The first heavy-hole miniband of a GaAs/AlGaAs superlattice with six layers in 15 nm

At zero in-plane momentum, a heavy hole's envelope u(z) has H = −(d/dz) p (d/dz) + V, with p = (38.1/m) meV nm² for a relative mass m. These model layers repeat without end:

layer | material | d (nm) | V (meV) | m
1 | Al0.3Ga0.7As | 1.5 | 150 | 0.38
2 | GaAs | 3 | 0 | 0.35
3 | Al0.3Ga0.7As | 1.5 | 150 | 0.38
4 | GaAs | 5 | 0 | 0.35
5 | Al0.3Ga0.7As | 1 | 150 | 0.38
6 | GaAs | 3 | 0 | 0.35

Enclose miniband 1 for all Bloch vectors, in meV.

All bounds are rounded outwards (lower ones down, upper ones up). Widths, gaps and percentages come from the printed bounds.

A free (Neumann) cut lets u jump, so it can only lower the levels. A hard (Dirichlet) one forces u = 0, and can only raise them. Neither leaves any dependence on the Bloch vector. Cutting all six interfaces leaves boxes with levels V + p(jπ/d)², from j = 0 if free and j = 1 if hard. Here p ≈ 100.263, 108.86, 100.263, 108.86, 100.263, 108.86 and pπ²/d² ≈ 439.8, 119.4, 439.8, 42.98, 989.6, 119.4. Rounded outwards, the free levels start 0, 0 and the hard ones 43, 120.

Cutting through the middles of layers 1, 3 and 5 leaves three wells.

between layers | lowest free levels ≥ | lowest hard levels ≤
1 and 3 | 35.35 | 58.35
3 and 5 | 17.60, 71.82 | 28.61, 114.31
5 and 1 | 32.08 | 63.01

Sorted, these put miniband 1 in [17.60, 28.61] and miniband 2 above 32.08, which proves a gap between them.

Each level is certified by a count. A layer's solution with end values u and w gives ⟨H − E⟩ = a(u² + w²) − 2buw, where q = √(|E − V|/p), a = pq cot qd and b = pq/sin qd (hyperbolic if E < V). Adding these forms gives an exact Schur complement, a cyclic matrix in which neighbouring interfaces couple by −b (the last by +b if u is antiperiodic). So the levels below E number Σ ⌊qd/π⌋, over layers with E > V, plus that matrix's negative pivots (Wittrick–Williams).

By Floquet theory the bottom of miniband 1 is the first periodic level. At E = 21.18, with p and q unrounded in the later columns:

layer | E − V | q | qd | a | b
1 | −128.82 | 1.1335 | 1.700 | 121.492 | 42.946
2 | 21.18 | 0.4411 | 1.323 | 12.133 | 49.526
3 | −128.82 | 1.1335 | 1.700 | 121.492 | 42.946
4 | 21.18 | 0.4411 | 2.205 | −35.356 | 59.629
5 | −128.82 | 1.1335 | 1.133 | 139.924 | 81.626
6 | 21.18 | 0.4411 | 1.323 | 12.133 | 49.526

From the interface before layer 1, the diagonal is 133.625, 133.625, 133.625, 86.136, 104.568, 152.057 and the corner entry −49.526. These rounded entries have pivots 134, 120, 113, 69.8, 53.7, 0.36, of the same signs as the exact ones, so the count is 0 + 0 = 0 and the bottom is above 21.18.

The top of miniband 1 is the first antiperiodic level. At E = 21.52:

layer | E − V | q | qd | a | b
1 | −128.48 | 1.1320 | 1.698 | 121.368 | 42.992
2 | 21.52 | 0.4446 | 1.334 | 11.687 | 49.791
3 | −128.48 | 1.1320 | 1.698 | 121.368 | 42.992
4 | 21.52 | 0.4446 | 2.223 | −36.972 | 60.906
5 | −128.48 | 1.1320 | 1.132 | 139.827 | 81.669
6 | 21.52 | 0.4446 | 1.334 | 11.687 | 49.791

From the interface before layer 1, the diagonal is 133.055, 133.055, 133.055, 84.396, 102.855, 151.514 and the corner entry 49.791. These rounded entries have pivots 133, 119, 112, 67.9, 48.2, −0.33, of the same signs as the exact ones, so the count is 0 + 1 = 1 and the top is below 21.52.

Bisecting on the same count gives the levels for each choice of cut:

cut at | bottom ≥ | top ≤ | excess over the last row's width | time
every interface | 0 | 43 | 1.3×10⁴% | –
every barrier | 17.60 | 28.61 | 3288% | 0.3 s
middle of layer 1 only | 21.157 | 21.547 | 20% | 0.1 s on average
middle of layer 2 only | 21.066 | 21.652 | 80% | –
middle of layer 3 only | 19.88 | 23.31 | 955% | –
middle of layer 4 only | 20.5 | 38.3 | 5377% | –
middle of layer 5 only | 18.94 | 25.61 | 1952% | –
middle of layer 6 only | 20.45 | 22.35 | 485% | –
no cut | 21.188 | 21.513 | – | 86 ms

The free cut in layer 5 loses about 2.2 at the bottom. Adding γu² just after it and subtracting γu² just before it changes nothing in the uncut crystal, but makes the bound 20.322 at γ = −24, 21.188 at γ = −49 and −14.527 at γ = −98 meV nm. These γ are chosen from the uncut crystal's edge state, as about half, once and twice its p(du/dz)/u ≈ −48.8 there.

With no cut, the bottom is also at most 21.189 and the top at least 21.512, so the width lies in [0.323, 0.325]. Miniband 2 starts in [38.545, 38.546], so the gap above lies in [17.032, 17.034].